What an optimal P, Q and G certificate looks like

Example 1: methyllithium with its C–H5 bond stretched to 1.55 Å, in cc-pVDZ

Methyllithium (CH₃Li, SMILES [Li]C), with its C–H5 bond stretched from 1.09 to 1.55 Å. Its nuclei are fixed at these points, in Å:
Li 0.013 −1.561 0
C −0.046 0.354 0
H3 −0.561 0.774 −0.87
H4 −0.561 0.774 0.87
H5 1.357 1.013 0
We keep 8 electrons in 41 localized RHF/cc-pVDZ orbitals, and freeze 4 core electrons. Filled in Hartree–Fock: 1 = σ(Li–C), 2 = σ(C–H3), 3 = σ(C–H4), 4 = σ(C–H5). Empty: 5 = sp(Li), 6 = pz(Li), 7 = p(Li), 8 = σ*(Li–C), 9 = σ*(C–H3), 10 = σ*(C–H4), 11 = σ*(C–H5). Outer (empty, and beyond the valence shells): 12–20 = s, px, py, pz, dxy, dyz, dz², dxz, dx²−y² on Li; 21–29 = s, px, py, pz, dxy, dyz, dz², dxz, dx²−y² on C; 30–33 = s, px, py, pz on H3; 34–37 = s, px, py, pz on H4; 38–41 = s, px, py, pz on H5.

H is the Hamiltonian in these orbitals, defined by its integrals rounded to doubles, and E₀ is its lowest singlet energy, in this finite basis and not the continuum. Energies are in millihartree, measured from the Hartree–Fock energy, rounded to −46.96277 hartree. Hartree–Fock means the solution that our iterations reach, which need not be the lowest. Bounds are proved, rounding errors included, and other numbers are only computed. The bounds are rounded outwards, and the windows between them come from the printed numbers. A solve can stop short of its optimum, usually by under 0.1 millihartree, so two solves of the same program can differ slightly.

A lower bound L comes from a semidefinite program that writes H − L as a sum of squares, plus terms that vanish at this electron number and spin. The P, Q and G conditions supply the squares O†O in which O is a sum of terms a_p a_q (P), of terms a†_p a†_q (Q), or of terms a†_p a_q and a constant (G).

An upper bound comes from a trial state, for which we try two or more choices of orbitals and starting point, suggested by a rough solve of a larger program that also has squares of cubic operators, and keep the most promising. Apart from the bound, we compute the state's second-order perturbation correction, from a random sample of its terms if there are too many to sum.

A selected-CI trial state of about 1 million determinants in natural orbitals gives E₀ ≤ −199.5, and second-order perturbation theory would lower its energy by 0.53. P, Q and G give E₀ ≥ −234.7, so the window between the bounds is 35.2 wide.

Each condition splits into blocks by the spin of O. Singlet P has the terms b(p,q) = (a_p↑ a_q↓ + a_q↑ a_p↓)/√2 and b(p,p) = a_p↑ a_p↓, and singlet Q has their adjoints. Singlet G has e(p,q) = (a†_p↑ a_q↑ + a†_p↓ a_q↓)/√2. For a triplet block we show one spin component, which carries the weight of all three. Every term of G has its Hartree–Fock mean subtracted. A block's weight is the sum of its squared coefficients, its rank counts its orthogonal squares that weigh over 1 millihartree, and its slack is the mean of its squares in the trial state. The slacks add up to the window, apart from rounding. A spin multiplet of squares counts once in the rank, and in full in the weight.
block | rank | weight | slack
singlet P | 700 | 87000 | 6.77
triplet P | 635 | 180000 | 6.74
singlet Q | 4 | 450 | 1.26
triplet Q | 0 | under 1 | 0.00
singlet G | 166 | 47000 | 14.28
triplet G | 120 | 28000 | 6.04

Let Z be a block's Gram matrix, so that its squares sum to Σ Z_AB A†B over its terms A and B. A term's weight is Z_AA. Completing the square on A splits off Z_AA O†O, with O = Σ_B (Z_AB/Z_AA) B. The bound is tight only if O nearly annihilates the ground state. If Hartree–Fock dominates that state, O is built mostly of terms that annihilate Hartree–Fock, and uses the other terms X to cancel what correlation leaves. If X is nearly orthogonal to the rest of those, its best coefficient is about −Σ_B c_B ⟨X†B⟩/⟨X†X⟩, where the c_B are the coefficients of the terms that annihilate Hartree–Fock. Below, means are in the trial state, in thousandths.

Singlet P. Here are some of its heaviest terms.
term | orbitals | weight
b(39,39) | outer px(H5) | 600
b(40,40) | outer py(H5) | 590
b(33,33) | outer pz(H3) | 530
b(41,40) | outer pz(H5) and outer py(H5) | 500
b(35,35) | outer px(H4) | 490
b(36,36) | outer py(H4) | 480
b(37,35) | outer pz(H4) and outer px(H4) | 420
b(37,36) | outer pz(H4) and outer py(H4) | 410

Complete the square on b(39,39). The largest term of O that doesn't annihilate Hartree–Fock is X = b(4,4), for σ(C–H5), with ⟨X†X⟩ = 946. The largest that do are these.
term B | orbitals | coefficient | ⟨B†B⟩ | ⟨X†B⟩
b(39,39) | outer px(H5) | 1.00 | 0.31 | −17
b(38,11) | outer s(H5) and σ*(C–H5) | 0.26 | 0.19 | −4
b(38,4) | outer s(H5) and σ(C–H5) | −0.22 | 1.3 | −19
b(38,38) | outer s(H5) | 0.21 | 0.56 | −22
b(39,11) | outer px(H5) and σ*(C–H5) | −0.20 | 0.13 | 8
b(11,11) | σ*(C–H5) | 0.18 | 26.4 | −150
b(41,41) | outer pz(H5) | 0.16 | 0.41 | −19
These suggest −(−1.00·17 − 0.26·4 + 0.22·19 − 0.21·22 − 0.20·8 − 0.18·150 − 0.16·19)/946 = 0.053 for the coefficient of X, and the certificate has 0.064.
With only the terms that annihilate Hartree–Fock, ⟨O†O⟩ would be 3.4. With all its terms it is 0.04.

Complete the square on b(37,36). Its largest terms are these.
term B | orbitals | coefficient | ⟨B†B⟩
b(37,36) | outer pz(H4) and outer py(H4) | 1.00 | 0.017
b(36,10) | outer py(H4) and σ*(C–H4) | −0.10 | 0.080
b(34,34) | outer s(H4) | 0.08 | 0.41
b(37,10) | outer pz(H4) and σ*(C–H4) | −0.07 | 0.062
b(37,37) | outer pz(H4) | 0.06 | 0.28
With only the terms that annihilate Hartree–Fock, ⟨O†O⟩ would be 0.03. With all its terms it is 0.02.

Triplet P. Here are some of its heaviest terms.
term | orbitals | weight
a33↑ a2↑ | outer pz(H3) and σ(C–H3) | 2500
a31↑ a2↑ | outer px(H3) and σ(C–H3) | 2200
a41↑ a4↑ | outer pz(H5) and σ(C–H5) | 2200
a40↑ a4↑ | outer py(H5) and σ(C–H5) | 2100
a32↑ a2↑ | outer py(H3) and σ(C–H3) | 2100
a39↑ a4↑ | outer px(H5) and σ(C–H5) | 2000
a41↑ a39↑ | outer pz(H5) and outer px(H5) | 1100
a40↑ a39↑ | outer py(H5) and outer px(H5) | 1000

Complete the square on a33↑ a2↑. Its largest terms are these.
term B | orbitals | coefficient | ⟨B†B⟩
a33↑ a2↑ | outer pz(H3) and σ(C–H3) | 1.00 | 0.12
a33↑ a1↑ | outer pz(H3) and σ(Li–C) | −0.16 | 0.69
a33↑ a4↑ | outer pz(H3) and σ(C–H5) | −0.09 | 0.71
a31↑ a2↑ | outer px(H3) and σ(C–H3) | 0.08 | 0.15
a9↑ a2↑ | σ*(C–H3) and σ(C–H3) | −0.08 | 2.9
a33↑ a9↑ | outer pz(H3) and σ*(C–H3) | −0.07 | 0.040
a32↑ a2↑ | outer py(H3) and σ(C–H3) | −0.07 | 0.23
a30↑ a2↑ | outer s(H3) and σ(C–H3) | −0.07 | 0.29
With only the terms that annihilate Hartree–Fock, ⟨O†O⟩ would be 0.02. With all its terms it is 0.02.

Complete the square on a41↑ a4↑. Its largest terms are these.
term B | orbitals | coefficient | ⟨B†B⟩
a41↑ a4↑ | outer pz(H5) and σ(C–H5) | 1.00 | 0.068
a41↑ a11↑ | outer pz(H5) and σ*(C–H5) | −0.24 | 0.038
a41↑ a38↑ | outer pz(H5) and outer s(H5) | −0.14 | 0.0016
a41↑ a7↑ | outer pz(H5) and p(Li) | −0.07 | 0.0015
a24↑ a4↑ | outer pz(C) and σ(C–H5) | −0.06 | 1.5
a41↑ a22↑ | outer pz(H5) and outer px(C) | −0.05 | 0.0030
With only the terms that annihilate Hartree–Fock, ⟨O†O⟩ would be 0.01. With all its terms it is 0.01.

Singlet Q. Here are some of its heaviest terms.
term | orbitals | weight
b(3,3)† | σ(C–H4) | 150
b(4,4)† | σ(C–H5) | 67
b(1,1)† | σ(Li–C) | 56

Complete the square on b(3,3)†. The largest term of O that doesn't annihilate Hartree–Fock is X = b(10,10)†, for σ*(C–H4), with ⟨X†X⟩ = 982. The largest that do are these.
term B | orbitals | coefficient | ⟨B†B⟩ | ⟨X†B⟩
b(3,3)† | σ(C–H4) | 1.00 | 11.8 | −76
b(1,1)† | σ(Li–C) | 0.14 | 14.7 | −18
b(2,2)† | σ(C–H3) | 0.11 | 11.8 | −9
b(4,4)† | σ(C–H5) | 0.08 | 30.0 | −6
b(11,4)† | σ*(C–H5) and σ(C–H5) | 0.05 | 19.2 | 0
b(10,1)† | σ*(C–H4) and σ(Li–C) | 0.05 | 26.6 | 0
These suggest −(−1.00·76 − 0.14·18 − 0.11·9 − 0.08·6)/982 = 0.081 for the coefficient of X, and the certificate has 0.099.
With only the terms that annihilate Hartree–Fock, ⟨O†O⟩ would be 14.6. With all its terms it is 2.6.

Singlet G. Here are some of its heaviest terms.
term | orbitals | weight
e(2,33) | outer pz(H3) → σ(C–H3) | 1200
e(3,35) | outer px(H4) → σ(C–H4) | 1100
e(2,32) | outer py(H3) → σ(C–H3) | 1100
e(4,41) | outer pz(H5) → σ(C–H5) | 1100
e(4,40) | outer py(H5) → σ(C–H5) | 1100
e(4,39) | outer px(H5) → σ(C–H5) | 890
e(2,9) | σ*(C–H3) → σ(C–H3) | 590
e(1,29) | outer dx²−y²(C) → σ(Li–C) | 490

Complete the square on e(2,33). The largest term of O that doesn't annihilate Hartree–Fock is X = e(33,2), for σ(C–H3) → outer pz(H3), with ⟨X†X⟩ = 979. The largest that do are these.
term B | orbitals | coefficient | ⟨B†B⟩ | ⟨X†B⟩
e(2,33) | outer pz(H3) → σ(C–H3) | 1.00 | 0.76 | −16
e(1,33) | outer pz(H3) → σ(Li–C) | −0.13 | 0.11 | 2
e(2,30) | outer s(H3) → σ(C–H3) | −0.12 | 1.7 | 7
e(2,9) | σ*(C–H3) → σ(C–H3) | −0.12 | 11.8 | −3
e(30,33) | outer pz(H3) → outer s(H3) | −0.11 | 0.83 | 0
e(1,32) | outer py(H3) → σ(Li–C) | −0.10 | 0.53 | 2
e(9,30) | outer s(H3) → σ*(C–H3) | 0.08 | 1.6 | 0
e(33,33) | outer pz(H3) | 0.08 | 1.1 | −3
These suggest −(−1.00·16 − 0.13·2 − 0.12·7 + 0.12·3 − 0.10·2 − 0.08·3)/979 = 0.018 for the coefficient of X, and the certificate has 0.021.
With only the terms that annihilate Hartree–Fock, ⟨O†O⟩ would be 1.5. With all its terms it is 0.09.

Complete the square on e(4,39). The largest term of O that doesn't annihilate Hartree–Fock is X = e(39,4), for σ(C–H5) → outer px(H5), with ⟨X†X⟩ = 958. The largest that do are these.
term B | orbitals | coefficient | ⟨B†B⟩ | ⟨X†B⟩
e(4,39) | outer px(H5) → σ(C–H5) | 1.00 | 0.82 | −17
e(38,39) | outer px(H5) → outer s(H5) | −0.23 | 0.88 | 0
e(11,39) | outer px(H5) → σ*(C–H5) | −0.17 | 0.80 | 0
e(39,38) | outer s(H5) → outer px(H5) | 0.14 | 1.9 | −13
e(39,39) | outer px(H5) | −0.13 | 1.1 | 5
e(4,38) | outer s(H5) → σ(C–H5) | 0.13 | 2.0 | −10
e(1,40) | outer py(H5) → σ(Li–C) | 0.12 | 0.37 | −2
e(11,38) | outer s(H5) → σ*(C–H5) | −0.12 | 1.8 | 0
These suggest −(−1.00·17 − 0.14·13 − 0.13·5 − 0.13·10 − 0.12·2)/958 = 0.022 for the coefficient of X, and the certificate has 0.024.
With only the terms that annihilate Hartree–Fock, ⟨O†O⟩ would be 1.4. With all its terms it is 0.10.

Triplet G. Here are some of its heaviest terms.
term | orbitals | weight
a†2↓ a33↑ | outer pz(H3) → σ(C–H3) | 1200
a†2↓ a31↑ | outer px(H3) → σ(C–H3) | 1000
a†3↓ a36↑ | outer py(H4) → σ(C–H4) | 940
a†4↓ a39↑ | outer px(H5) → σ(C–H5) | 930
a†4↓ a41↑ | outer pz(H5) → σ(C–H5) | 760
a†4↓ a40↑ | outer py(H5) → σ(C–H5) | 730
a†3↓ a34↑ | outer s(H4) → σ(C–H4) | 370
a†4↓ a38↑ | outer s(H5) → σ(C–H5) | 340

Complete the square on a†2↓ a33↑. The largest term of O that doesn't annihilate Hartree–Fock is X = a†33↓ a2↑, for σ(C–H3) → outer pz(H3), with ⟨X†X⟩ = 979. The largest that do are these.
term B | orbitals | coefficient | ⟨B†B⟩ | ⟨X†B⟩
a†2↓ a33↑ | outer pz(H3) → σ(C–H3) | 1.00 | 0.55 | 16
a†1↓ a33↑ | outer pz(H3) → σ(Li–C) | −0.15 | 0.067 | −2
a†2↓ a31↑ | outer px(H3) → σ(C–H3) | 0.13 | 0.71 | −3
a†2↓ a32↑ | outer py(H3) → σ(C–H3) | −0.12 | 0.73 | 2
a†4↓ a33↑ | outer pz(H3) → σ(C–H5) | −0.08 | 0.061 | −1
a†2↓ a22↑ | outer px(C) → σ(C–H3) | 0.08 | 0.29 | 0
a†3↓ a28↑ | outer dxz(C) → σ(C–H4) | 0.07 | 0.42 | 0
These suggest −(1.00·16 + 0.15·2 − 0.13·3 − 0.12·2 + 0.08·1)/979 = −0.016 for the coefficient of X, and the certificate has −0.018.
With only the terms that annihilate Hartree–Fock, ⟨O†O⟩ would be 0.47. With all its terms it is 0.04.

Complete the square on a†4↓ a40↑. The largest term of O that doesn't annihilate Hartree–Fock is X = a†40↓ a4↑, for σ(C–H5) → outer py(H5), with ⟨X†X⟩ = 958. The largest that do are these.
term B | orbitals | coefficient | ⟨B†B⟩ | ⟨X†B⟩
a†4↓ a40↑ | outer py(H5) → σ(C–H5) | 1.00 | 0.59 | 19
a†11↓ a40↑ | outer py(H5) → σ*(C–H5) | 0.19 | 0.70 | 0
a†4↓ a39↑ | outer px(H5) → σ(C–H5) | 0.14 | 0.62 | −1
a†1↓ a40↑ | outer py(H5) → σ(Li–C) | 0.06 | 0.060 | 0
a†11↓ a39↑ | outer px(H5) → σ*(C–H5) | −0.06 | 0.70 | 0
a†2↓ a41↑ | outer pz(H5) → σ(C–H3) | 0.06 | 0.030 | 0
These suggest −(1.00·19 − 0.14·1)/958 = −0.020 for the coefficient of X, and the certificate has −0.021.
With only the terms that annihilate Hartree–Fock, ⟨O†O⟩ would be 0.59. With all its terms it is 0.05.

Example 2: methyllithium with its C–H3, C–H4 and C–H5 bonds stretched to 2.40 Å, in 6-31G

The definitions and methods carry over from above, with every symbol now referring to this example.

Methyllithium (CH₃Li, SMILES [Li]C), with its C–H3, C–H4 and C–H5 bonds stretched from 1.09 to 2.40 Å. Its nuclei are fixed at these points, in Å:
Li 0 1.676 0
C 0 −0.24 0
H3 −1.101 −1.195 −1.907
H4 −1.101 −1.195 1.907
H5 2.202 −1.195 0
We keep 8 electrons in 22 localized RHF/6-31G orbitals, and freeze 4 core electrons. Filled in Hartree–Fock: 1 = σ(Li–C), 2 = σ(C–H3), 3 = σ(C–H4), 4 = σ(C–H5). Empty: 5 = sp(Li), 6 = px(Li), 7 = pz(Li), 8 = σ*(Li–C), 9 = σ*(C–H3), 10 = σ*(C–H4), 11 = σ*(C–H5). Outer (empty, and beyond the valence shells): 12–15 = s, px, py, pz on Li; 16–19 = s, px, py, pz on C; 20 = s on H3; 21 = s on H4; 22 = s on H5.

Energies are in millihartree, measured from the Hartree–Fock energy, rounded to −46.44640 hartree.

A selected-CI trial state of about 1.2 million determinants in natural orbitals gives E₀ ≤ −313.9, and second-order perturbation theory would lower its energy by 0.03. P, Q and G give E₀ ≥ −352.7, so the window between the bounds is 38.8 wide.

block | rank | weight | slack
singlet P | 175 | 21000 | 6.51
triplet P | 140 | 30000 | 2.93
singlet Q | 10 | 720 | 4.06
triplet Q | 0 | under 1 | 0.00
singlet G | 71 | 11000 | 16.52
triplet G | 46 | 6900 | 8.70

Singlet P. Here are some of its heaviest terms.
term | orbitals | weight
b(21,21) | outer s(H4) | 680
b(20,20) | outer s(H3) | 680
b(22,11) | outer s(H5) and σ*(C–H5) | 370
b(20,2) | outer s(H3) and σ(C–H3) | 330
b(22,4) | outer s(H5) and σ(C–H5) | 330
b(16,16) | outer s(C) | 290
b(18,16) | outer py(C) and outer s(C) | 280
b(19,16) | outer pz(C) and outer s(C) | 250

Complete the square on b(21,21). The largest term of O that doesn't annihilate Hartree–Fock is X = b(3,3), for σ(C–H4), with ⟨X†X⟩ = 723. The largest that do are these.
term B | orbitals | coefficient | ⟨B†B⟩ | ⟨X†B⟩
b(21,21) | outer s(H4) | 1.00 | 0.076 | −7
b(21,10) | outer s(H4) and σ*(C–H4) | 0.51 | 0.46 | 10
b(21,3) | outer s(H4) and σ(C–H4) | −0.39 | 2.0 | −34
b(21,7) | outer s(H4) and pz(Li) | 0.18 | 0.024 | 0
b(21,8) | outer s(H4) and σ*(Li–C) | 0.16 | 0.067 | −2
These suggest −(−1.00·7 + 0.51·10 + 0.39·34 − 0.16·2)/723 = −0.015 for the coefficient of X, and the certificate has 0.066.
With only the terms that annihilate Hartree–Fock, ⟨O†O⟩ would be 3.0. With all its terms it is 0.01.

Complete the square on b(22,11). The largest term of O that doesn't annihilate Hartree–Fock is X = b(4,4), for σ(C–H5), with ⟨X†X⟩ = 723. The largest that do are these.
term B | orbitals | coefficient | ⟨B†B⟩ | ⟨X†B⟩
b(22,11) | outer s(H5) and σ*(C–H5) | 1.00 | 0.46 | 10
b(22,22) | outer s(H5) | 0.94 | 0.076 | −7
b(22,4) | outer s(H5) and σ(C–H5) | −0.79 | 2.0 | −34
b(22,6) | outer s(H5) and px(Li) | 0.31 | 0.021 | 0
b(11,4) | σ*(C–H5) and σ(C–H5) | −0.26 | 16.1 | 38
b(11,11) | σ*(C–H5) | 0.23 | 156.6 | −325
These suggest −(1.00·10 − 0.94·7 + 0.79·34 − 0.26·38 − 0.23·325)/723 = 0.075 for the coefficient of X, and the certificate has 0.082.
With only the terms that annihilate Hartree–Fock, ⟨O†O⟩ would be 4.9. With all its terms it is 0.03.

Triplet P. Here are some of its heaviest terms.
term | orbitals | weight
a20↑ a2↑ | outer s(H3) and σ(C–H3) | 960
a22↑ a4↑ | outer s(H5) and σ(C–H5) | 960
a16↑ a1↑ | outer s(C) and σ(Li–C) | 720
a18↑ a1↑ | outer py(C) and σ(Li–C) | 530
a19↑ a1↑ | outer pz(C) and σ(Li–C) | 480
a22↑ a11↑ | outer s(H5) and σ*(C–H5) | 480
a13↑ a5↑ | outer px(Li) and sp(Li) | 400
a12↑ a5↑ | outer s(Li) and sp(Li) | 370

Complete the square on a20↑ a2↑. Its largest terms are these.
term B | orbitals | coefficient | ⟨B†B⟩
a20↑ a2↑ | outer s(H3) and σ(C–H3) | 1.00 | 0.28
a20↑ a9↑ | outer s(H3) and σ*(C–H3) | −0.56 | 0.12
a20↑ a7↑ | outer s(H3) and pz(Li) | 0.17 | 0.022
a9↑ a2↑ | σ*(C–H3) and σ(C–H3) | 0.13 | 31.9
a20↑ a6↑ | outer s(H3) and px(Li) | 0.10 | 0.027
a8↑ a2↑ | σ*(Li–C) and σ(C–H3) | 0.09 | 11.0
a20↑ a14↑ | outer s(H3) and outer py(Li) | 0.08 | 0.0029
With only the terms that annihilate Hartree–Fock, ⟨O†O⟩ would be 0.03. With all its terms it is 0.02.

Complete the square on a19↑ a1↑. The largest term of O that doesn't annihilate Hartree–Fock is X = a2↑ a1↑, for σ(C–H3) and σ(Li–C), with ⟨X†X⟩ = 752. The largest that do are these.
term B | orbitals | coefficient | ⟨B†B⟩ | ⟨X†B⟩
a19↑ a1↑ | outer pz(C) and σ(Li–C) | 1.00 | 2.7 | 11
a16↑ a2↑ | outer s(C) and σ(C–H3) | −0.39 | 1.5 | −7
a16↑ a3↑ | outer s(C) and σ(C–H4) | 0.39 | 1.5 | 0
a16↑ a9↑ | outer s(C) and σ*(C–H3) | −0.35 | 0.49 | −4
a16↑ a10↑ | outer s(C) and σ*(C–H4) | 0.35 | 0.49 | 1
These suggest −(1.00·11 + 0.39·7 + 0.35·4 + 0.35·1)/752 = −0.021 for the coefficient of X, and the certificate has −0.036.
With only the terms that annihilate Hartree–Fock, ⟨O†O⟩ would be 2.5. With all its terms it is 0.68.

Singlet Q. Here are some of its heaviest terms.
term | orbitals | weight
b(1,1)† | σ(Li–C) | 230
b(2,2)† | σ(C–H3) | 51
b(9,2)† | σ*(C–H3) and σ(C–H3) | 48
b(11,1)† | σ*(C–H5) and σ(Li–C) | 19
b(4,1)† | σ(C–H5) and σ(Li–C) | 16
b(9,9)† | σ*(C–H3) | 15

Complete the square on b(1,1)†. The largest term of O that doesn't annihilate Hartree–Fock is X = b(10,10)†, for σ*(C–H4), with ⟨X†X⟩ = 735. The largest that do are these.
term B | orbitals | coefficient | ⟨B†B⟩ | ⟨X†B⟩
b(1,1)† | σ(Li–C) | 1.00 | 8.1 | −30
b(9,2)† | σ*(C–H3) and σ(C–H3) | 0.22 | 29.9 | −1
b(11,4)† | σ*(C–H5) and σ(C–H5) | 0.22 | 29.9 | −1
b(10,3)† | σ*(C–H4) and σ(C–H4) | 0.22 | 29.9 | −34
b(2,2)† | σ(C–H3) | 0.16 | 172.3 | −2
b(3,3)† | σ(C–H4) | 0.16 | 172.3 | −325
b(4,4)† | σ(C–H5) | 0.16 | 172.3 | −2
b(3,1)† | σ(C–H4) and σ(Li–C) | 0.09 | 14.4 | 46
These suggest −(−1.00·30 − 0.22·1 − 0.22·1 − 0.22·34 − 0.16·2 − 0.16·325 − 0.16·2 + 0.09·46)/735 = 0.118 for the coefficient of X, and the certificate has 0.169.
With only the terms that annihilate Hartree–Fock, ⟨O†O⟩ would be 40.2. With all its terms it is 10.5.

Singlet G. Here are some of its heaviest terms.
term | orbitals | weight
e(1,16) | outer s(C) → σ(Li–C) | 510
e(1,18) | outer py(C) → σ(Li–C) | 320
e(1,19) | outer pz(C) → σ(Li–C) | 280
e(2,20) | outer s(H3) → σ(C–H3) | 260
e(4,22) | outer s(H5) → σ(C–H5) | 260
e(3,10) | σ*(C–H4) → σ(C–H4) | 200
e(11,17) | outer px(C) → σ*(C–H5) | 170
e(1,8) | σ*(Li–C) → σ(Li–C) | 170

Complete the square on e(1,16). The largest term of O that doesn't annihilate Hartree–Fock is X = e(10,3), for σ(C–H4) → σ*(C–H4), with ⟨X†X⟩ = 736. The largest that do are these.
term B | orbitals | coefficient | ⟨B†B⟩ | ⟨X†B⟩
e(1,16) | outer s(C) → σ(Li–C) | 1.00 | 2.8 | 13
e(1,18) | outer py(C) → σ(Li–C) | 0.41 | 0.63 | 0
e(11,17) | outer px(C) → σ*(C–H5) | 0.34 | 3.8 | 3
e(1,8) | σ*(Li–C) → σ(Li–C) | 0.33 | 14.7 | 24
e(4,17) | outer px(C) → σ(C–H5) | 0.31 | 3.0 | 6
These suggest −(1.00·13 + 0.34·3 + 0.33·24 + 0.31·6)/736 = −0.032 for the coefficient of X, and the certificate has −0.097.
With only the terms that annihilate Hartree–Fock, ⟨O†O⟩ would be 36.3. With all its terms it is 1.7.

Complete the square on e(2,20). The largest term of O that doesn't annihilate Hartree–Fock is X = e(10,3), for σ(C–H4) → σ*(C–H4), with ⟨X†X⟩ = 736. The largest that do are these.
term B | orbitals | coefficient | ⟨B†B⟩ | ⟨X†B⟩
e(2,20) | outer s(H3) → σ(C–H3) | 1.00 | 2.2 | 4
e(9,20) | outer s(H3) → σ*(C–H3) | −0.41 | 1.7 | 0
e(7,20) | outer s(H3) → pz(Li) | 0.18 | 1.6 | 0
e(2,9) | σ*(C–H3) → σ(C–H3) | 0.13 | 171.1 | −30
e(1,8) | σ*(Li–C) → σ(Li–C) | 0.12 | 14.7 | 24
e(6,20) | outer s(H3) → px(Li) | 0.10 | 1.6 | 0
These suggest −(1.00·4 − 0.13·30 + 0.12·24)/736 = −0.004 for the coefficient of X, and the certificate has −0.038.
With only the terms that annihilate Hartree–Fock, ⟨O†O⟩ would be 6.1. With all its terms it is 0.23.

Triplet G. Here are some of its heaviest terms.
term | orbitals | weight
a†2↓ a20↑ | outer s(H3) → σ(C–H3) | 410
a†3↓ a21↑ | outer s(H4) → σ(C–H4) | 410
a†4↓ a22↑ | outer s(H5) → σ(C–H5) | 410
a†11↓ a22↑ | outer s(H5) → σ*(C–H5) | 270
a†10↓ a21↑ | outer s(H4) → σ*(C–H4) | 270
a†22↓ a22↑ | outer s(H5) | 170
a†21↓ a21↑ | outer s(H4) | 170
a†20↓ a20↑ | outer s(H3) | 170

Complete the square on a†2↓ a20↑. The largest term of O that doesn't annihilate Hartree–Fock is X = a†9↓ a2↑, for σ(C–H3) → σ*(C–H3), with ⟨X†X⟩ = 751. The largest that do are these.
term B | orbitals | coefficient | ⟨B†B⟩ | ⟨X†B⟩
a†2↓ a20↑ | outer s(H3) → σ(C–H3) | 1.00 | 0.49 | −7
a†9↓ a20↑ | outer s(H3) → σ*(C–H3) | −0.54 | 1.4 | −25
a†20↓ a20↑ | outer s(H3) | −0.48 | 1.6 | 0
a†7↓ a20↑ | outer s(H3) → pz(Li) | 0.25 | 1.6 | 0
a†8↓ a20↑ | outer s(H3) → σ*(Li–C) | −0.15 | 1.6 | 0
These suggest −(−1.00·7 + 0.54·25)/751 = −0.009 for the coefficient of X, and the certificate has −0.050.
With only the terms that annihilate Hartree–Fock, ⟨O†O⟩ would be 2.9. With all its terms it is 0.10.

Complete the square on a†21↓ a21↑. The largest term of O that doesn't annihilate Hartree–Fock is X = a†10↓ a3↑, for σ(C–H4) → σ*(C–H4), with ⟨X†X⟩ = 751. The largest that do are these.
term B | orbitals | coefficient | ⟨B†B⟩ | ⟨X†B⟩
a†3↓ a21↑ | outer s(H4) → σ(C–H4) | −1.15 | 0.49 | −7
a†10↓ a21↑ | outer s(H4) → σ*(C–H4) | 1.06 | 1.4 | −25
a†21↓ a21↑ | outer s(H4) | 1.00 | 1.6 | 0
a†7↓ a21↑ | outer s(H4) → pz(Li) | 0.45 | 1.6 | 0
a†6↓ a21↑ | outer s(H4) → px(Li) | −0.26 | 1.6 | 0
a†8↓ a21↑ | outer s(H4) → σ*(Li–C) | 0.25 | 1.6 | 0
a†14↓ a21↑ | outer s(H4) → outer py(Li) | −0.21 | 1.6 | 0
a†3↓ a10↑ | σ*(C–H4) → σ(C–H4) | −0.19 | 186.9 | 325
These suggest −(1.15·7 − 1.06·25 − 0.19·325)/751 = 0.107 for the coefficient of X, and the certificate has 0.106.
With only the terms that annihilate Hartree–Fock, ⟨O†O⟩ would be 11.1. With all its terms it is 0.85.